Nine strictly correlated electrons in a dome-shaped dot

In the continuous plane, nine electrons have a density ρ ∝ (1 − r²/4)^(3/2) for r < 2. Pairs at distance d repel with w = 1/d. V is the least mean repulsion of any plan, a joint distribution of the 9 positions with density ρ.

Bounds on V and on integrals are rounded outwards (lower ones down, upper ones up), and percentages come from the printed numbers unless stated otherwise. The tangent's constant term is rounded down.

For a closed-form bound, project each position stereographically to a unit vector X in three dimensions, with r = 0.88 on the equator. Then 1/d = cc′/|X − X′| for c² = 1.76/(0.7744 + r²). By its tangent in |X − X′|² near 1.5², 1/|X − X′| is at least 0.7037 + 0.2963 X·X′. The pair sums are squares of Σc and ΣcX less self-terms, and a mean square is at least the squared mean. With ∫ρc ≥ 9.277, ∫ρc² ≤ 10.03 and |∫ρcX| ≥ 0.69, this gives V ≥ ½[0.7037(9.277² − 10.03) + 0.2963(0.69² − 10.03)] ≥ 25.3.

Upper bounds. The mean number N(r) within r is 1, 2, … at r = 0.429, 0.619, 0.774, 0.915, 1.05, 1.19, 1.34, 1.53. Cut ρ into 1800 thin annuli of equal weight, deal them into 200 equally likely configurations, optimize each one's angles and rotate it at random. Placing electrons at N(r) = t, 1 + t, 2 + t, … for 0 < t < 1 gives V ≤ 27.9034, the zigzag t, 2 − t, 2 + t, 4 − t, 4 + t, … gives 27.8009, and annealing the deal gives 27.7732 (4 s).

Lower bounds. Suppose w ≥ g = u(r) + u(r′) + Σ_{l≤L} K_l(r, r′) cos lθ at all radii and mutual angles θ, where each kernel K_l is positive semidefinite. Summed over all pairs and self-pairs, its term is a sum of squared multipole moments, which average at least those of ρ (zero for l > 0). So V ≥ 8∫ρu + ½∬ρρK₀ − ½Σ∫ρK_l(r, r). A semidefinite program finds g in 18 radial splines, and interval arithmetic checks it everywhere, lowering it slightly where needed. Gaps to the best plan are relative to its repulsion:
L | unknowns | V ≥ | gap | time | g at r = r′ = 0.98
0 | 171 | 20.2054 | 27% | 4 s | 0.510
1 | 342 | 25.3876 | 8.6% | 7 s | 0.716 + 0.290 cos θ
2 | 513 | 27.0542 | 2.6% | 6 s | 0.834 + 0.457 cos θ + 0.133 cos 2θ
3 | 684 | 27.6053 | 0.60% | 7 s | 0.907 + 0.566 cos θ + 0.214 cos 2θ + 0.063 cos 3θ
4 | 855 | 27.7368 | 0.13% | 6 s | 0.949 + 0.628 cos θ + 0.263 cos 2θ + 0.099 cos 3θ + 0.025 cos 4θ
6 | 1197 | 27.7504 | 0.082% | 11 s | 0.964 + 0.652 cos θ + 0.283 cos 2θ + 0.114 cos 3θ + 0.036 cos 4θ + 0.007 cos 5θ
8 | 1539 | 27.7513 | 0.079% | 12 s | 0.963 + 0.652 cos θ + 0.282 cos 2θ + 0.114 cos 3θ + 0.036 cos 4θ + 0.006 cos 5θ + 0.001 cos 8θ
Terms of g under 0.0005 in size are left out.

So 27.7513 ≤ V ≤ 27.7732. What follows is uncertified. In the best plan, multipole fluctuations account for 6% of the unrounded gap (l = 0), 16% (l = 1), 6% (l = 2), 4% (l = 3), 3% (l = 4), 3% (l = 5) and 2% (l = 6). The rest is any other l, w − g on the plan's pairs, and discretization.

The bound's derivative approximates the Kantorovich potential v = δV/δρ; a trap −v would balance the repulsion. The last three columns are averages over the best plan, for an electron at r and for the count within r:
r | N(r) | ρ | v − v(1.8) | r² × outward force | distance to nearest neighbour | count's variance
0.19 | 0.20 | 1.8 | 4.64 | 0.03 | 0.82 | 0.16
0.33 | 0.60 | 1.7 | 4.45 | 0.17 | 0.79 | 0.24
0.52 | 1.44 | 1.6 | 4.06 | 0.65 | 0.81 | 0.31
0.67 | 2.32 | 1.5 | 3.65 | 1.31 | 0.85 | 0.65
0.8 | 3.18 | 1.4 | 3.22 | 2.27 | 0.77 | 0.18
0.92 | 4.03 | 1.3 | 2.79 | 3.19 | 0.81 | 0.48
1 | 4.62 | 1.2 | 2.49 | 3.76 | 0.83 | 0.25
1.2 | 6.05 | 0.92 | 1.76 | 5.10 | 0.94 | 0.34
1.3 | 6.72 | 0.79 | 1.41 | 5.69 | 0.93 | 0.24
1.4 | 7.33 | 0.65 | 1.09 | 6.21 | 0.95 | 0.22
1.6 | 8.30 | 0.39 | 0.501 | 6.96 | 1.1 | 0.44
1.8 | 8.86 | 0.15 | 0 | 7.42 | 1.2 | 0.12

How closely the rounded series for g follow w at r = r′ = 0.98 (rounded and not yet lowered, they can slightly exceed it):
θ | w | L = 1 | L = 2 | L = 4 | L = 8
15° | 3.909 | 0.996 | 1.391 | 1.866 | 1.937
30° | 1.971 | 0.967 | 1.296 | 1.612 | 1.645
45° | 1.333 | 0.921 | 1.157 | 1.298 | 1.304
60° | 1.020 | 0.861 | 0.996 | 1.020 | 1.019
75° | 0.838 | 0.791 | 0.837 | 0.826 | 0.830
90° | 0.722 | 0.716 | 0.701 | 0.711 | 0.718
105° | 0.643 | 0.641 | 0.601 | 0.641 | 0.642
120° | 0.589 | 0.571 | 0.539 | 0.590 | 0.589
150° | 0.528 | 0.465 | 0.505 | 0.524 | 0.526
180° | 0.510 | 0.426 | 0.510 | 0.510 | 0.510

Each program's dual is a relaxed pair distribution. In any plan 9 + 2⟨Σ_{i<j} cos lθ⟩ is a mean square, but these distributions need to keep it nonnegative only for l ≤ L:
l | L = 1 | L = 2 | L = 4 | L = 8 | plan
1 | 0.4 | 0.1 | 0.1 | 0.1 | 0.1
2 | −57 | 1.8 | 0.7 | 0.5 | 0.3
3 | 33 | −46 | 4 | 5 | 5
4 | 62 | 37 | 1.2 | 1.2 | 1.0
5 | −25 | 10 | −14 | 0.5 | 0.5
6 | −28 | 43 | 48 | 29 | 36

Some of the plan's configurations, as radii and angles from the outermost, with their repulsion before rounding:
1.5 at 0°, 1.5 at 164°, 1.3 at 82°, 1.2 at 263°, 0.83 at 209°, 0.82 at 317°, 0.71 at 37°, 0.71 at 126°, 0.14 at 260°: repulsion 27.9
1.5 at 0°, 1.5 at 153°, 1.3 at 77°, 1.2 at 259°, 0.91 at 202°, 0.85 at 314°, 0.65 at 31°, 0.63 at 122°, 0.23 at 251°: repulsion 27.9
1.7 at 0°, 1.4 at 142°, 1.2 at 249°, 1.2 at 72°, 0.96 at 309°, 0.87 at 193°, 0.66 at 19°, 0.53 at 116°, 0.30 at 261°: repulsion 27.7
1.7 at 0°, 1.4 at 134°, 1.3 at 244°, 1.1 at 67°, 1.0 at 305°, 0.90 at 187°, 0.62 at 11°, 0.48 at 113°, 0.36 at 255°: repulsion 27.8
1.9 at 0°, 1.3 at 127°, 1.3 at 236°, 1.1 at 62°, 1.1 at 300°, 0.87 at 181°, 0.69 at 2°, 0.41 at 105°, 0.39 at 257°: repulsion 27.5